Bose–Bose mixture on the Laves graph at filling 1 + 1

Each site of the infinite Laves graph (the cubic (10,3)-a net) holds any number of bosons a and b, with n = n_a + n_b. A site has 3 neighbours.
H = −Σ_⟨ij⟩ K_ij + Σ u_i, with K_ij = a_i†a_j + ½b_i†b_j + h.c. and u = 15n_a(n_a − 1) + 30n_b(n_b − 1) + 60n_a n_b.
Bound e, the lowest energy per site at mean density ⟨n_a⟩ = 1 and ⟨n_b⟩ = 1.

Bounds and percentage ranges are rounded outwards (lower ends down, upper ends up). Gaps and other percentages come from the printed numbers.

Anderson's bound writes H as a sum of overlapping cluster Hamiltonians h, each at least its lowest level. A chemical potential handles the density: replacing u by v = u − 46.9n_a − 62.6n_b shifts e by −109.5. Each h conserves N = Σ n, so small N can be diagonalized (levels at or near the minimum are rounded down, to certified floors). For the tail of large N, h is bounded by a sum of one-site floors, since K_ij ≤ κ_i + κ_j with κ = n_a + ½n_b, and minimizing over the composition gives u ≥ 15n² − 15n_a − 30n_b. Of the coefficients of n_a and n_b, the lower is used for n.
A bond has h = −K₁₂ + (1/3)(v₁ + v₂). On |ab, ab⟩, |a², b²⟩, |ab², a⟩, |a²b, b⟩, |a²b², 0⟩ (symmetrized) it is [−33, 0, −1, −2, 0; 0, −43, −√2, −½√2, 0; −1, −√2, −13, 0, −√2; −2, −½√2, 0, −23, −½√2; 0, 0, −√2, −½√2, 37]. For N = 0…7 the lowest levels, with their (N_a, N_b), are 0, −21.367 (0, 1), −41.783 (0, 2), −43.618 (0, 3), −43.6249 (4, 0), −41.511 (5, 0), −35.835 (6, 0), −24.047 (7, 0), and none is below −8.211 from there to N = 10. For whole n the floor is 5n² − (941/30)n ≥ 24n − 152.2 on each end, so h ≥ 24N − 304.4, which is at least −40.4 from N = 11 on. So e ≥ 109.5 + 3/2 × (−43.6249) ≥ 44.062.

Trial states bound e from above. The best Gutzwiller product of one-site states that was found without phase separation has n = 2. On-site energy 45 and hopping 0 give, allowing 0.001 for rounding errors, e ≤ 45.001. Products of clusters of 2 sites, holding 1/3 of the bonds, give 44.889. Those of 3 sites, holding 4/9 of the bonds, give 44.852. Separating the species, each at density 2, in a Mott state dressed with particle–hole pairs, gives 1/2 × 29.436 + 1/2 × 59.926, or e ≤ 44.681.

In the table, a cluster's bonds first have equal weights within a class, each with its share of its ends. Then each u, n_a, n_b and bond gets its own weight. The chemical potential is optimized for every entry. Sectors up to the listed N are certified one by one, on symmetric states, which hold the lowest level by Perron–Frobenius. An asterisk means that the tail's floor is reached, so a higher N could do better. Gaps from the reweighted bounds to 44.681 are relative to T = 0.614, the size of the retained hopping energy in the phase-separated state.
clusters | sites | N ≤ | states in the largest sector | e ≥ (equal) | e ≥ (reweighted) | gap | seconds
bonds | 2 | 18 | 50 | 44.069 | 44.069 | 100% | 0.6
pairs of adjacent bonds | 3 | 17 | 1250 | 44.322 | 44.347* | 54% | 6

For the pairs of adjacent bonds, leaving the weights of n or of u unoptimized gives 44.326 or 44.324. With all weights free, also making equivalent sites agree on every P(n) up to n = 5 gives 44.373. Thus 44.373 ≤ e ≤ 44.681, and the Gutzwiller bound is too high by 52% to 103% of T.

With the hopping scaled by s, using reweighted bonds:
s | e ≥ | Gutzwiller e ≤
1/4 | 44.937 | 45.001
1/2 | 44.752 | 45.001
3/4 | 44.458 | 45.001
5/4 | 43.601 | 45.001
3/2 | 43.067 | 45.001
2 | 41.845 | 44.969
As e is concave in s, the true hopping energy at s = 1 is at least (41.845 − 44.681)/1 = −2.836 and at most (44.681 − 44.937)/0.75 < −0.341.